A two-dimensional donor in a disc with a magnetic field and a Robin wall: local-energy bounds

In effective atomic units, H = ½(−i∇ + A)² − 1/r acts in the 2D continuum region r < 6, with ∂ψ/∂r = −0.25ψ at r = 6. The vector potential A_φ = 0.125r describes a uniform field B = 0.25. States go as e^(imφ). Bound E, the second level with m = −3, from both sides. Levels are counted within that sector.

Bounds are rounded outwards (lower ones down, upper ones up). Gaps come from the printed numbers.

Here ½(m/r + A_φ)² = 4.5/r² − 0.375 + 0.0078125r².

Put r = 6x and write the radial function as r³ f(x). On 0 < x < 1,
  Hf = [−4x f″ − 28f′ − (48 + 108x − 81x³)f]/(288x).
The boundary condition is f′(1) = −(9/2)f(1). Any such f with one simple node and a bounded local energy e = Hf/f is the second eigenfunction of H − e, with eigenvalue 0, so E lies between the extremes of e. The node is put at x = 3/4. For e to stay finite, f needs f′(0) = −(12/7)f(0) (the cusp) and f″(3/4) = −(28/3)f′(3/4).

The simplest choice is f = 36477 − 62532x − 46413x² + 130400x³ − 58416x⁴ = (3 − 4x)(12159 − 4632x − 21647x² + 14604x³). Then e = (75276 − 88592x + 291307x² − 216936x³ − 194823x⁴ + 131436x⁵)/(389088 − 148224x − 692704x² + 467328x³), which is least at x = 1 and greatest near x = 0.86, so −53/352 ≤ E ≤ 0.684.

Degree 6 allows:
  f = (3 − 4x)(252 − 96x − 560x² + 393x³ + 153x⁴ − 132x⁵) = 756 − 1296x − 1296x² + 3419x³ − 1113x⁴ − 1008x⁵ + 528x⁶,
  f′ = −1296 − 2592x + 10257x² − 4452x³ − 5040x⁴ + 3168x⁵,
  f″ = −2592 + 20514x − 13356x² − 20160x³ + 15840x⁴,
  288x·Hf = 63504x − 167076x² + 215172x³ − 199044x⁴ − 88452x⁵ + 360459x⁶ − 147177x⁷ − 81648x⁸ + 42768x⁹,
  e = (2352 − 3052x + 3900x² − 2172x³ − 6172x⁴ + 5121x⁵ + 1377x⁶ − 1188x⁷)/(8064 − 3072x − 17920x² + 12576x³ + 4896x⁴ − 4224x⁵).
Expand both polynomials in x^j(1 − x)^(7 − j):
j | numerator | denominator | ratio
0 | 2352 | 8064 | 0.292
1 | 13412 | 53376 | 0.251
2 | 34980 | 132992 | 0.263
3 | 53868 | 159136 | 0.339
4 | 45420 | 96800 | 0.469
5 | 16185 | 29984 | 0.540
6 | 2067 | 4960 | 0.417
7 | 166 | 320 | 0.519
The denominators are positive, so f has no other zero and e is a weighted mean of the ratios. Rows 1 and 5 prove 0.251 ≤ E ≤ 0.540.

The next level in the sector is Δ ≈ 0.827 higher. Polynomials that share a numerical solution's node, near x = 0.7292, are fitted to flatten e about its energy. Checked exactly, they give:
degree | lower | upper | gap/Δ | seconds
6 | 0.356 | 0.442 | 0.10 | 0.02
8 | 0.3878 | 0.3928 | 0.0060 | 0.02
10 | 0.39016 | 0.39034 | 2.2e-4 | 0.02
12 | 0.3902461 | 0.3902502 | 5.0e-6 | 0.04
15 | 0.390248124 | 0.390248160 | 4.4e-8 | 0.06

At E ≈ 0.3902 the eigenfunction's series begins 1 − 1.71x − 2.16x² + 4.46x³ + 2.14x⁴ − 5.56x⁵, and f/756 begins 1 − 1.71x − 1.71x² + 4.52x³ − 1.47x⁴ − 1.33x⁵. The printed f of degree 6 has ⟨r⟩ ≈ 3.762, against 3.797 for the eigenfunction (both uncertified). Its bounds are 0.35 Δ apart, while its mean energy is only 7.3e-4 Δ below E (from unrounded values). With the node held at 3/4, the fit of degree 15 gives only 0.32 ≤ E ≤ 0.52, a gap of 0.24 Δ.

Local-energy bounds on the same level with ∂ψ/∂r = −σψ at r = 6:
σ | lower | upper
0 | 0.33787 | 0.33788
0.2 | 0.38021 | 0.38022
2 | 0.58478 | 0.58479
∞ (ψ = 0) | 0.72805 | 0.72806